Ground state of 7 particles with the Yukawa repulsion exp(−2r)/r on a sphere under gravity

7 identical classical particles lie on the sphere ρ² + z² = 1, each with the energy U = (1 + z) (ρ is the distance from the z axis). Each of the 21 pairs adds v = exp(−2r)/r, with r the straight-line distance. Enclose the lowest energy E₀ over all configurations.

Bounds are rounded outwards (lower ones down, upper ones up). Gaps come from the printed bounds, and shares of the gap are rounded so that they add up.

The tangent in r² at r = 1.53 gives v ≥ 0.092856 − 0.026576r² (rounded outwards). All points lie in a ball of squared radius 1, so Σ_pairs r² ≤ 49, while U ≥ 0, and E₀ ≥ 0.64.

The best of 600 numerical descents (point group Cs), with its particles grouped by place on the meridian, and with distances and energies from the unrounded positions:
particles | ρ | z | azimuths φ (°) | nearest r | ΣU | Σv within
5 | 0.8 to 0.94 | −0.6 to −0.33 | 0 67 135 214 281 | 0.86 to 0.97 | 2.8243 | 0.6680
2 | 0.387 | −0.922 | 161 334 | 0.772 | 0.1554 | 0.2770
Pairs between rows add 1.3514. The total, verified and rounded up, gives E₀ ≤ 5.277.

Let K(x, x′) = Σ_m K_m(s, s′) cos m(φ − φ′), s being the place on the meridian. If each K_m is a positive semidefinite form in a few functions of s, then Σ_ij K, with i = j included, is a sum of squares. Subtracting it and sharing the one-body terms among the pairs gives E₀ ≥ 21 min [v − 2K(x, x′) + W(x) + W(x′)] with W = [U − K(x, x)]/6. With functions adapted to the trial configuration above, a semidefinite program picks K at sampled positions, and the minimum is then bounded rigorously on small cells that cover all positions. Its dual, the relaxed optimum, is a pair distribution that no configuration need have. The table gives its (uncertified) particle count and mean z in zones cut midway between the rows above. Gaps are relative to 7a|v′(a)| = 3.99, with a = 0.857 the median nearest distance.
functions for m = 0, 1, … | relaxed optimum | lower bound | gap | seconds
3 1 | 6.99 at −0.66, 0.01 at −0.96 | 4.22 | 26% | 4.8
4 2 1 | 3.94 at −0.44, 3.06 at −0.86 | 4.840 | 11% | 5.9
6 4 2 1 1 | 5.67 at −0.52, 1.33 at −0.9 | 5.156 | 3.0% | 8.0
8 6 5 3 2 1 | 5.58 at −0.49, 1.42 at −0.95 | 5.255 | 0.55% | 9.5
10 8 7 6 5 3 3 2 1 | 5.31 at −0.47, 1.69 at −0.93 | 5.262 | 0.38% | 11

Of the best kernel's gap of 0.015 (with shares from unrounded values), 27% is the trial's Σ_ij K, led by m = 2 (9%), m = 0 (5%), m = 1 (3%) and m = 7 (3%). Passing from sampled positions to whole cells loses 15%, and the rest is pairs above the minimum.

The number n of particles with z > cos(25π/32) ≈ −0.773 is 5 in the trial and 5.31 in the best kernel's relaxed optimum. Once n is fixed, pairs with two, one or no particles there can have separate minima. For n = 5 a new kernel gives 10 × 0.250025 + 10 × 0.251156 + 1 × 0.252391 ≥ 5.264. One more kernel is made for n = 0 to 4 together and one for n = 6 to 7 together (35 s in all), and each n takes the best bound from any kernel, the earlier ones included:
n | E, at least
0 to 2 | 5.353
3 | 5.318
4 | 5.281
5 | 5.264
6 | 5.269
7 | 5.287
Bounds above 5.277 rule out all but n = 5 and 6 for a ground state. In all, 5.264 ≤ E₀ ≤ 5.277, a gap of 0.33% against the tangent's 116%.